Closed walks for free fermions on a strip of four triangles

Each site has one fermion mode, and the number of particles is free. Enclose the lowest eigenvalue E₀ of
  (a) H = (c₁†c₂ + c₁†c₃ + c₂†c₃ + c₂†c₄ − c₃†c₄ + c₃†c₅ + c₄†c₅ + c₄†c₆ + c₅†c₆ + h.c.) + c₁†c₁ + c₃†c₃ + c₄†c₄ + c₆†c₆
  (b) H = (−2c₁†c₂ − 2c₁†c₃ − c₂†c₃ − c₂†c₄ − 2c₃†c₄ − c₃†c₅ − c₄†c₅ − 2c₄†c₆ − 2c₅†c₆ + h.c.) + c₁†c₁ + c₆†c₆
  (c) H = (−2c₁†c₂ − c₁†c₃ − c₂†c₃ − 2c₂†c₄ − 2c₃†c₄ − 2c₃†c₅ − c₄†c₅ − c₄†c₆ − 2c₅†c₆ + h.c.) + c₁†c₁ + 2c₃†c₃ + 2c₄†c₄ + c₆†c₆

Bounds, including intermediate ones, are rounded outwards (lower ones down, upper ones up). Percentages come from the rounded numbers as printed.

(a) Let T be the one-particle matrix. Filling its negative levels gives E₀ = (tr T − S)/2, with S = tr |T|. S is bounded through the traces of powers of T, which are sums over closed walks. Here tr T = 4. Applied to each site's unit vector, T, T² and T³ give
  site 1 (and 6, in another order): (1, 1, 1, 0, 0, 0), (3, 2, 3, 0, 1, 0), (8, 6, 9, 0, 3, 1)
  site 2 (and 5): (1, 0, 1, 1, 0, 0), (2, 3, 1, 0, 2, 1), (6, 3, 8, 5, 2, 3)
  site 3 (and 4): (1, 1, 1, −1, 1, 0), (3, 1, 5, 0, 0, 0), (9, 8, 9, −4, 5, 0)
Their squared norms add up to tr T² = 2·3 + 2·3 + 2·5 = 22, tr T⁴ = 2·23 + 2·19 + 2·35 = 154 and tr T⁶ = 2·191 + 2·147 + 2·267 = 1210. By Hölder's inequality, √((tr T²)³/tr T⁴) ≤ S ≤ √(n tr T²) for n sites. That is √(22³/154) ≤ S ≤ √(6·22), or 8.3152 ≤ S ≤ 11.4892.

By the rows' sums of absolute values, every level has a size x between 0 and 5. Sum over the levels a polynomial that is nonnegative there, and whose only odd power is x:
  (x − 2)²(5 − x)(x + 9) = −x⁴ + 57x² − 196x + 180, so S ≤ (−154 + 57·22 + 180·6)/196 = 545/49 ≤ 11.1225
  (x² − 4x + 3)²(x² + 8x + 19) = x⁶ − 23x⁴ + 235x² − 384x + 171, so S ≤ (1210 − 23·154 + 235·22 + 171·6)/384 = 161/16 = 10.0625
  x(2x − 5)²(5 − x)(8x² + 80x + 225) = −32x⁶ + 1300x⁴ − 18125x² + 28125x, so S ≥ (32·1210 − 1300·154 + 18125·22)/28125 ≥ 8.4362
Finally, E₀ = (4 − S)/2.

Hence −3.0313 ≤ E₀ ≤ −2.2181, a gap of 19% of the upper bound's depth below the spectrum's mean (at 2). Numerically (uncertified) E₀ ≈ −2.7321, so the upper bound has 63% of the slack.

(b) Here tr T = 2. Applied to each site's unit vector, T, T² and T³ give
  site 1 (and 6): (1, −2, −2, 0, 0, 0), (9, 0, 0, 6, 2, 0), (9, −24, −32, −2, −6, −16)
  site 2 (and 5): (−2, 0, −1, −1, 0, 0), (0, 6, 6, 2, 2, 2), (−24, −8, −12, −24, −12, −6)
  site 3 (and 4): (−2, −1, 0, −2, −1, 0), (0, 6, 10, 2, 2, 6), (−32, −12, −12, −40, −24, −2)
So tr T² = 2·9 + 2·6 + 2·10 = 50, tr T⁴ = 2·121 + 2·84 + 2·180 = 770 and tr T⁶ = 2·1977 + 2·1540 + 2·3492 = 14018. By Hölder's inequality, √(50³/770) ≤ S ≤ √(6·50), or 12.7411 ≤ S ≤ 17.3206.

Now x ≤ 6:
  (2x − 5)²(6 − x)(x + 11) = −4x⁴ + 339x² − 1445x + 1650, so S ≤ (−4·770 + 339·50 + 1650·6)/1445 = 4754/289 ≤ 16.4499
  (x² − 6x + 7)²(x² + 12x + 43) = x⁶ − 51x⁴ + 1191x² − 3024x + 2107, so S ≤ (14018 − 51·770 + 1191·50 + 2107·6)/3024 ≤ 15.5225
Finally, E₀ = (2 − S)/2.

Hence −6.7613 ≤ E₀ ≤ −5.3705, a gap of 22% of the upper bound's depth below the spectrum's mean (at 1). Numerically E₀ ≈ −6.6056, so the upper bound has 89% of the slack.

(c) Here tr T = 6. Applied to each site's unit vector, T, T² and T³ give
  site 1 (and 6): (1, −2, −1, 0, 0, 0), (6, −1, −1, 6, 2, 0), (9, −23, −23, 14, −4, −10)
  site 2 (and 5): (−2, 0, −1, −2, 0, 0), (−1, 9, 4, −2, 4, 2), (−23, 2, −4, −36, −10, −4)
  site 3 (and 4): (−1, −1, 2, −2, −2, 0), (−1, 4, 14, −4, −2, 6), (−23, −4, 37, −48, −36, 14)
So tr T² = 2·6 + 2·9 + 2·14 = 58, tr T⁴ = 2·78 + 2·122 + 2·269 = 938 and tr T⁶ = 2·1451 + 2·1961 + 2·5710 = 18244. By Hölder's inequality, √(58³/938) ≤ S ≤ √(6·58), or 14.4225 ≤ S ≤ 18.6548.

Now x ≤ 8:
  (x − 3)²(8 − x)(x + 14) = −x⁴ + 139x² − 726x + 1008, so S ≤ (−938 + 139·58 + 1008·6)/726 = 6586/363 ≤ 18.1433
  (x² − 7x + 10)²(x² + 14x + 59) = x⁶ − 68x⁴ + 2211x² − 6860x + 5900, so S ≤ (18244 − 68·938 + 2211·58 + 5900·6)/6860 ≤ 17.2155
  x(x − 4)²(8 − x)(x² + 16x + 72) = −x⁶ + 104x⁴ − 3712x² + 9216x, so S ≥ (18244 − 104·938 + 3712·58)/9216 ≥ 14.7556
Finally, E₀ = (6 − S)/2.

Hence −5.6078 ≤ E₀ ≤ −4.3778, a gap of 17% of the upper bound's depth below the spectrum's mean (at 3). Numerically E₀ ≈ −5.4943, so the upper bound has 91% of the slack.